Casimir bounds for spins 1/2 on a polyhedron of 14 triangles and 3 quadrilaterals

All 12 sites have spin s = 1/2. H = Σ J Sᵢ·Sⱼ over 27 bonds:
J = 1 on the path 1–2–…–12, 1–4, 1–5, 2–5, 2–10, 3–6, 3–10, 4–6, 5–9, 5–10, 6–9, 6–11, 7–9, 7–11, 8–12, 9–12, 10–12
Bound E₀, the lowest of its 4096 energies, by splitting H into solvable pieces.

Bounds are rounded outwards (lower ones down, upper ones up). Gaps, the slack and its shares come from the printed numbers.

If H is a sum of pieces, E₀ is at least the sum of their lowest eigenvalues. S(A) sums the spins on the sites A, so S(A)² = Σ s(s+1) + 2Σ Sᵢ·Sⱼ. Two such spins of sizes a and b, coupled to c (written a ⊗ b → c), have S(A)·S(B) = [c(c+1) − a(a+1) − b(b+1)]/2. Images are under the 4 symmetries generated by (2 4)(6 10)(7 12) and (1 8)(2 7)(3 11)(4 12)(5 9)(6 10).

Minimizing each bond, E₀ ≥ −27×(1/2)×(1/2 + 1) = −20.25. That would need S₅·S(1,2,4,6,9,10) = −6×0.75 = −4.5, below its minimum −2.

A star is a site with some of its neighbours. A linear program shares the couplings among stars:
  0.5 S₅·S(1,2,4,6,9,10) ≥ −0.5×(1/2)×(3 + 1) = −1; likewise S₉·S(5,6,7,8,10,12)
  0.5 S₆·S(3,4,5,7,9,11) ≥ −0.5×(1/2)×(3 + 1) = −1; likewise S₁₀·S(2,3,5,9,11,12)
  0.5 S₂·S(1,3,5,10) ≥ −0.5×(1/2)×(2 + 1) = −0.75; likewise S₄·S(1,3,5,6), S₇·S(6,8,9,11) and S₁₂·S(8,9,10,11)
  0.5 S₃·S(2,4,6,10) ≥ −0.5×(1/2)×(2 + 1) = −0.75; likewise S₁₁·S(6,7,10,12)
  0.5 S₁·S(2,4,5) ≥ −0.5×(1/2)×(3/2 + 1) = −0.625; likewise S₈·S(7,9,12)
Pairs in several pieces get their full J: 2×0.5 = 1 on 1–2, 1–5, 2–3, 2–5, 2–10, 3–6, 5–6, 5–9 (and pairs equivalent by symmetry). So E₀ ≥ −2×1 − 2×1 − 4×0.75 − 2×0.75 − 2×0.625 = −9.75. No weights do better: ⟨Sᵢ·Sⱼ⟩ = −0.25 on 1–2, 2–5, 3–6, 5–6, 5–9; −0.75 on 1–5; −0.5 on 2–3, 2–10 (and images) obeys all such inequalities at this energy. But it makes S(1,2,5)² = 2.25 + 2×(−2×0.25 − 0.75) = −0.25, below its minimum 0.75.

Adding triangles:
  0.5 S₅·S(2,4,6,10) ≥ −0.5×(1/2)×(2 + 1) = −0.75; likewise S₉·S(6,7,10,12)
  0.5 S₁·S(2,4) ≥ −0.5×(1/2)×(1 + 1) = −0.5; likewise S₈·S(7,12)
  0.25 S(1,2,5)² ≥ 0.25×(1/2)×(3/2) = 0.1875; likewise S(1,4,5)², S(7,8,9)² and S(8,9,12)²
  0.5 S(2,3,10)² ≥ 0.5×(1/2)×(3/2) = 0.375; likewise S(3,4,6)², S(6,7,11)² and S(10,11,12)²
  0.25 S(5,6,9)² ≥ 0.25×(1/2)×(3/2) = 0.1875; likewise S(5,9,10)²
Pairs in several pieces get their full J: 2×0.5 = 1 on 1–2, 1–5, 2–5, 5–6, 5–9 (and pairs equivalent by symmetry). Subtract the squares' s(s+1) terms, 10.5×0.75 = 7.875. So E₀ ≥ −2×0.75 − 2×0.5 + 4×0.1875 + 4×0.375 + 2×0.1875 − 7.875 = −7.75. Bicliques such as S(3,5)·S(2,4,6,10) gain nothing.

Any state's mean energy bounds E₀ from above. A collinear state with 2, 4, 6, 7, 10, 12 down frustrates 1–5, 2–10, 4–6, 5–9, 6–7, 8–9, 10–12 and gives −20×0.25 + 7×0.25 = −3.25. In a coupled state Sᵢ acts as gᵢS(A) (projection theorem), with g = 1 at first. Joining A to B adds the energy K times the product S(A)·S(B), where K = Σ J gᵢgⱼ over the bonds between them:
  Align S(2,4) to 1: g = 1/2.
  Align S(3,5) to 1: g = 1/2.
  Align S(6,10) to 1: g = 1/2.
  Align S(7,12) to 1: g = 1/2.
  Align S(9,11) to 1: g = 1/2.
  S(7,12) with S₈, 1 ⊗ 1/2 → 1/2: product (0.75 − 2 − 0.75)/2 = −1, K = 2×1×(1/2) = 1, energy −1; g scales by (2 − 1)/0.75 = 4/3 and −1/3.
  S₁ with S(2,4), 1/2 ⊗ 1 → 1/2: product (0.75 − 0.75 − 2)/2 = −1, K = 2×1×(1/2) = 1, energy −1; g scales by (0.75 − 1)/0.75 = −1/3 and 4/3.
  S(1,2,4) with S(3,5), 1/2 ⊗ 1 → 1/2: product (0.75 − 0.75 − 2)/2 = −1, K = 1×(−1/3)×(1/2) + 4×1×(1/2)×(2/3) = 7/6, energy −7/6; g scales by (0.75 − 1)/0.75 = −1/3 and 4/3.
  S(1…5) with S(6,10), 1/2 ⊗ 1 → 1/2: product (0.75 − 0.75 − 2)/2 = −1, K = 2×1×(−2/9)×(1/2) + 4×1×(1/2)×(2/3) = 10/9, energy −10/9; g scales by (0.75 − 1)/0.75 = −1/3 and 4/3.
  S(1…6,10) with S(7,8,12), 1/2 ⊗ 1/2 → 1: product (2 − 0.75 − 0.75)/2 = 0.25, K = 2×1×(2/3)×(2/3) = 8/9, energy 2/9; g scales by 1/2 and 1/2.
  S(1…8,10,12) with S(9,11), 1 ⊗ 1 → 0: product (0 − 2 − 2)/2 = −2, K = 1×(−1/9)×(1/2) + 8×1×(1/3)×(1/2) + 1×(−1/6)×(1/2) = 43/36, energy −43/18.
So E₀ ≤ −2×1 − 7/6 − 10/9 + 2/9 − 43/18 = −58/9, with S = 0.

method | certified E₀ | relative gap to −6.5154
27 bonds | ≥ −20.2500 | 211%
+ 302 stars | ≥ −9.7500 | 50%
+ 14 triangles | ≥ −7.7500 | 19%
+ 45 bicliques | ≥ −7.7500 | 19%
+ mixtures of S(A)², S(B)², S(A)·S(B) on pairs, ≤ 6 connected sites, stars or bicliques (0.3 s) | ≥ −7.0078 | 7.6%
SDP, ⟨O†O⟩ ≥ 0 for O linear in the spins (24 moments, <0.1 s) | ≥ −10.7082 | 64%
SDP, O quadratic (440 moments, 0.4 s) | ≥ −6.5715 | 0.86%
collinear | ≤ −3.2500 | 50%
coupled | ≤ −6.4444 | 1.1%
diagonalization (blocks ≤ 297, <0.1 s) | −6.5155 to −6.5154 | 0

Uncertified ⟨Sᵢ·Sⱼ⟩, averaged over images, in the ground state (coupled state in brackets): −0.491 (−0.500) on 1–2, 0.112 (0.167) on 1–5, −0.331 (−0.333) on 2–3, −0.292 (−0.333) on 2–5, 0.051 (0.111) on 2–10, −0.302 (−0.333) on 3–6, −0.336 (−0.333) on 5–6, 0.066 (0.111) on 5–9. The last split's slack, −6.5154 + 7.75 = 1.2346, divides among its pieces by how far their means in that state (from unrounded correlations) exceed their minima:
piece | mean | minimum | share with images
0.5 S(2,3,10)² | 0.542 | 0.375 | 54%
0.5 S₅·S(2,4,6,10) | −0.627 | −0.75 | 20%
0.25 S(1,2,5)² | 0.227 | 0.1875 | 13%
0.25 S(5,6,9)² | 0.260 | 0.1875 | 12%
0.5 S₁·S(2,4) | −0.4914 | −0.5 | 1%

Diagonalization finds S = 0 for the ground state. It puts other total spins, led by 1, above −5.6827, so at least 0.8327 higher.